Testing a local energy checked on a grid for a linear rotor in an axial field

(a) A linear rotor has H = L² + V with V = −cos θ − 16 cos²θ − 16 cos³θ, in units of its rotational constant. E₀ is its lowest energy with L_z = 1. Writing ψ = f(θ) sin θ e^(iϕ) turns H into −∇² + V on f, where ∇²f = f″ + 3f′ cot θ, with weight sin³θ, and V gains the constant 2. With c = cos θ ∈ [−1, 1] and the constant 2 included, V = −16c³ − 16c² − c + 2. Let C be the least value of Hξ/ξ at c = −1, 0 and 1, where ξ > 0 stands for f and has −ξ′/ξ = (6c + 1) sin θ. Prove or refute the claim E₀ ≥ C.
(b) As in (a), with V = −4 cos θ − 16 cos²θ − 16 cos³θ (which becomes −16c³ − 16c² − 4c + 2).
(c) As in (a), with V = −10 cos θ − 16 cos²θ − 16 cos³θ (which becomes −16c³ − 16c² − 10c + 2) and −ξ′/ξ = (6c + 2) sin θ.

Bounds are rounded outwards (lower ones down, upper ones up). Gaps and percentages come from the rounded numbers as printed.

(a) The local energy is −16c³ − 16c² − c + 2 + (30c² + 4c − 6) − (−36c⁴ − 12c³ + 35c² + 12c + 1) = 36c⁴ − 4c³ − 21c² − 9c − 5, with the values
  c = −1: 36 + 4 − 21 + 9 − 5 = 23
  c = 0: −5
  c = 1: 36 − 4 − 21 − 9 − 5 = −3
so C = −5. But at c = 1/2 it is 9/4 − 1/2 − 21/4 − 9/2 − 5 = −13, which is lower, so Barta's inequality with ξ does not give C.

Take f = 1 + 10c + 15c², so that f′ = (−30c − 10) sin θ. Averaging over the normalized measure, ⟨cⁿ⁺²⟩/⟨cⁿ⟩ = (n + 1)/(n + 5) and odd moments vanish, so ⟨c²⟩ = 1/5, ⟨c⁴⟩ = 3/35 and ⟨c⁶⟩ = 1/21. Then
  norm = ⟨225c⁴ + 300c³ + 130c² + 20c + 1⟩ = 135/7 + 26 + 1 = 324/7
  kinetic = ⟨−900c⁴ − 600c³ + 800c² + 600c + 100⟩ = −540/7 + 160 + 100 = 1280/7
  potential = ⟨−3600c⁷ − 8400c⁶ − 7105c⁵ − 2250c⁴ + 134c³ + 224c² + 39c + 2⟩ = −400 − 1350/7 + 224/5 + 2 = −19112/35
and E₀ ≤ (1280/7 − 19112/35)/(324/7) = −3178/405 < −7.8. That is less than C, so the claim is false.

A valid lower bound. For real W(θ), integrating ‖f′ + Wf‖² by parts gives H = A†A + U, with A = d/dθ + W and U = V + div W − W², where div W = W′ + 3W cot θ. As A†A ≥ 0, E₀ ≥ inf U, and a number lies under U if the difference can be written with no negative term. With W = ac sin θ, U = a²c⁴ − 16c³ + (−a² + 5a − 16)c² − c + 2 − a, and inf U is largest near a = 5.32. For W = 5c sin θ,
  div W = 25c² − 5 and W² = 25c² − 25c⁴
  U = 25c⁴ − 16c³ − 16c² − c − 3
  U + 37/3 = 25c⁴ − 16c³ − 16c² − c + 28/3 = 25(c² − 8c/25 − 9/20)² + (492/125)(c − 25/24)² + c²/250 ≥ 0
so E₀ ≥ −37/3 > −12.4.

So −12.4 ≤ E₀ ≤ −7.8, a gap of 21% of the height above the bottom of the well (22.2). Numerically (uncertified) E₀ ≈ −10.75. On the same scale the lower bound misses it by 7.4%, and the upper by 13%. C = −5 lies above the numerical E₀ by 26% of that scale.

(b) The local energy is −16c³ − 16c² − 4c + 2 + (30c² + 4c − 6) − (−36c⁴ − 12c³ + 35c² + 12c + 1) = 36c⁴ − 4c³ − 21c² − 12c − 5, with the values
  c = −1: 36 + 4 − 21 + 12 − 5 = 26
  c = 0: −5
  c = 1: 36 − 4 − 21 − 12 − 5 = −6
so C = −6. But at c = 1/2 it is 9/4 − 1/2 − 21/4 − 6 − 5 = −29/2, which is lower, so Barta's inequality with ξ does not give C.

Take f = 1 + 11c + 16c², so that f′ = (−32c − 11) sin θ. Averaging over the normalized measure, ⟨cⁿ⁺²⟩/⟨cⁿ⟩ = (n + 1)/(n + 5) and odd moments vanish, so ⟨c²⟩ = 1/5, ⟨c⁴⟩ = 3/35 and ⟨c⁶⟩ = 1/21. Then
  norm = ⟨256c⁴ + 352c³ + 153c² + 22c + 1⟩ = 768/35 + 153/5 + 1 = 1874/35
  kinetic = ⟨−1024c⁴ − 704c³ + 903c² + 704c + 121⟩ = −3072/35 + 903/5 + 121 = 7484/35
  potential = ⟨−4096c⁷ − 9728c⁶ − 9104c⁵ − 3696c⁴ − 276c³ + 202c² + 40c + 2⟩ = −9728/21 − 1584/5 + 202/5 + 2 = −77452/105
and E₀ ≤ (7484/35 − 77452/105)/(1874/35) = −27500/2811 < −9.7. That is less than C, so the claim is false.

A valid lower bound. With W = ac sin θ, U = a²c⁴ − 16c³ + (−a² + 5a − 16)c² − 4c + 2 − a, and inf U is largest near a = 5.49. For W = 6c sin θ,
  div W = 30c² − 6 and W² = 36c² − 36c⁴
  U = 36c⁴ − 16c³ − 22c² − 4c − 4
  U + 89/6 = 36c⁴ − 16c³ − 22c² − 4c + 65/6 = 36(c² − 2c/9 − 5/12)² + (56/9)(c − 6/7)² + 1/84 ≥ 0
so E₀ ≥ −89/6 > −14.9.

So −14.9 ≤ E₀ ≤ −9.7, a gap of 23% of the height above the bottom of the well (22.9). Numerically (uncertified) E₀ ≈ −13.14. On the same scale the lower bound misses it by 7.7%, and the upper by 15%. C = −6 lies above the numerical E₀ by 31% of that scale.

(c) The local energy is −16c³ − 16c² − 10c + 2 + (30c² + 8c − 6) − (−36c⁴ − 24c³ + 32c² + 24c + 4) = 36c⁴ + 8c³ − 18c² − 26c − 8, with the values
  c = −1: 36 − 8 − 18 + 26 − 8 = 28
  c = 0: −8
  c = 1: 36 + 8 − 18 − 26 − 8 = −8
so C = −8. But at c = 1/2 it is 9/4 + 1 − 9/2 − 13 − 8 = −89/4, which is lower, so Barta's inequality with ξ does not give C.

Take f = 1 + 2c, so that f′ = −2 sin θ. Averaging over the normalized measure, ⟨cⁿ⁺²⟩/⟨cⁿ⟩ = (n + 1)/(n + 5) and odd moments vanish, so ⟨c²⟩ = 1/5 and ⟨c⁴⟩ = 3/35. Then
  norm = ⟨4c² + 4c + 1⟩ = 4/5 + 1 = 9/5
  kinetic = ⟨−4c² + 4⟩ = −4/5 + 4 = 16/5
  potential = ⟨−64c⁵ − 128c⁴ − 120c³ − 48c² − 2c + 2⟩ = −384/35 − 48/5 + 2 = −130/7
and E₀ ≤ (16/5 − 130/7)/(9/5) = −538/63 < −8.53. That is less than C, so the claim is false.

A valid lower bound. With W = ac sin θ, U = a²c⁴ − 16c³ + (−a² + 5a − 16)c² − 10c + 2 − a, and inf U is largest near a = 5.80. For W = 6c sin θ,
  div W = 30c² − 6 and W² = 36c² − 36c⁴
  U = 36c⁴ − 16c³ − 22c² − 10c − 4
  U + 79/4 = 36c⁴ − 16c³ − 22c² − 10c + 63/4 = 36(c² − 2c/9 − 1/2)² + 12(c − 3/4)² + 2c²/9 ≥ 0
so E₀ ≥ −79/4 = −19.75.

So −19.75 ≤ E₀ ≤ −8.53, a gap of 47% of the height above the bottom of the well (24.0). Numerically (uncertified) E₀ ≈ −18.002. On the same scale the lower bound misses it by 7.3%, and the upper by 39%. C = −8 lies above the numerical E₀ by 42% of that scale.